Gap of a frustration-free condensate with 4 modes

N bosons with annihilators a, b, c, d have the Hamiltonian H/N, where H = B₁†B₁ + B₂†B₂ + 2B₃†B₃ + B₄†B₄ + B₅†B₅ + B₆†B₆ + 2B₇†B₇ and
B₁ = 2ab − ac
B₂ = ab − b²
B₃ = ac − bc
B₄ = 4ad − c²
B₅ = 2ad − cd
B₆ = b² − d²
B₇ = 2bd − cd
Bound the least nonzero level Δ as N → ∞.

All bounds are rounded outwards (lower ones down, upper ones up). The percentage width comes from the printed bounds.

H is a sum of positive terms hᵢⱼ, one for each pair of particles. On monomials in the creation operators it acts by differentiation, and is an integer matrix. Two particles: H = [[5,−2,−2,0,0], [−2,3,0,−2,0], [−1,0,4,0,−2], [0,−2,0,2,0], [0,0,−2,0,2]] on ab,ac,b²,bc,d²; H = [[20,0,−8,−2], [0,8,0,−4], [−4,0,2,0], [−2,−4,0,3]] on ad,bd,c²,cd; and H = 0 on any other pair. So a pair term has norm at most 21.84.

Upper bounds. A condensate φ on which every B vanishes has zero energy. Move one boson to an eigenvector of the weighted sum of ∇B∇Bᵀ/|φ|². That state is an eigenstate of H/N up to an error of order 1/√N, so each nonzero eigenvalue x is at least Δ. For example, by amplitudes a:b:c:d,
1:0:0:0 has [[0,0,0,0], [0,5,−2,0], [0,−2,3,0], [0,0,0,20]], x(x − 20)(x² − 8x + 11) = 0, so Δ ≤ 4 − √5 ≤ 1.764.
1:1:2:1 has [[29,−9,−18,16], [−9,25,−6,−4], [−18,−6,20,−16], [16,−4,−16,20]]/7, x(49x³ − 658x² + 2316x − 1792) = 0, so Δ ≤ 1.0768.

Lower bounds. H² sums products of pair terms that coincide (≥ 0), share one particle (T) or are disjoint (R ≥ 0). If T + tR ≥ κH for n particles and some fixed t, averaging over the n-subsets of N particles gives T + tR(n − 3)/(N − 3) ≥ κH(N − 2)/(n − 2). For large N the left side is at most H², so Δ ≥ κ/(n − 2).

Lower bounds on Δ as n grows. Knabe's version uses only the n-particle gap ε and the pair term's norm, and the other columns are κ/(n − 2):
n | largest matrix | gap ε of H ≥ | Knabe (ε − 21.84)/(n − 2) | t = 0 | t = 1 | t = 100 | seconds
3 | 19 | 0.9156 | none | fails (≈ −7.2) | fails (≈ −7.2) | fails (≈ −7.2) | 0.02
4 | 34 | 2.129 | none | fails (≈ −3.4) | fails (≈ −2.5) | 0.667 | 0.03
5 | 55 | 3.295 | none | fails (≈ −1.9) | fails (≈ −0.71) | 1.032 | 0.03
7 | 119 | 5.574 | none | fails (≈ −0.50) | 0.292 | 1.064 | 0.08
10 | 285 | 8.903 | none | 0.0724 | 0.663 | 1.0701 | 0.4

So 1.0701 ≤ Δ ≤ 1.0768, a width of 0.62% of the upper bound. A worst state (uncertified) at n = 10, t = 100 has mean composition 17:13:51:19%, against 14.3:14.3:57.1:14.3% for the best condensate above.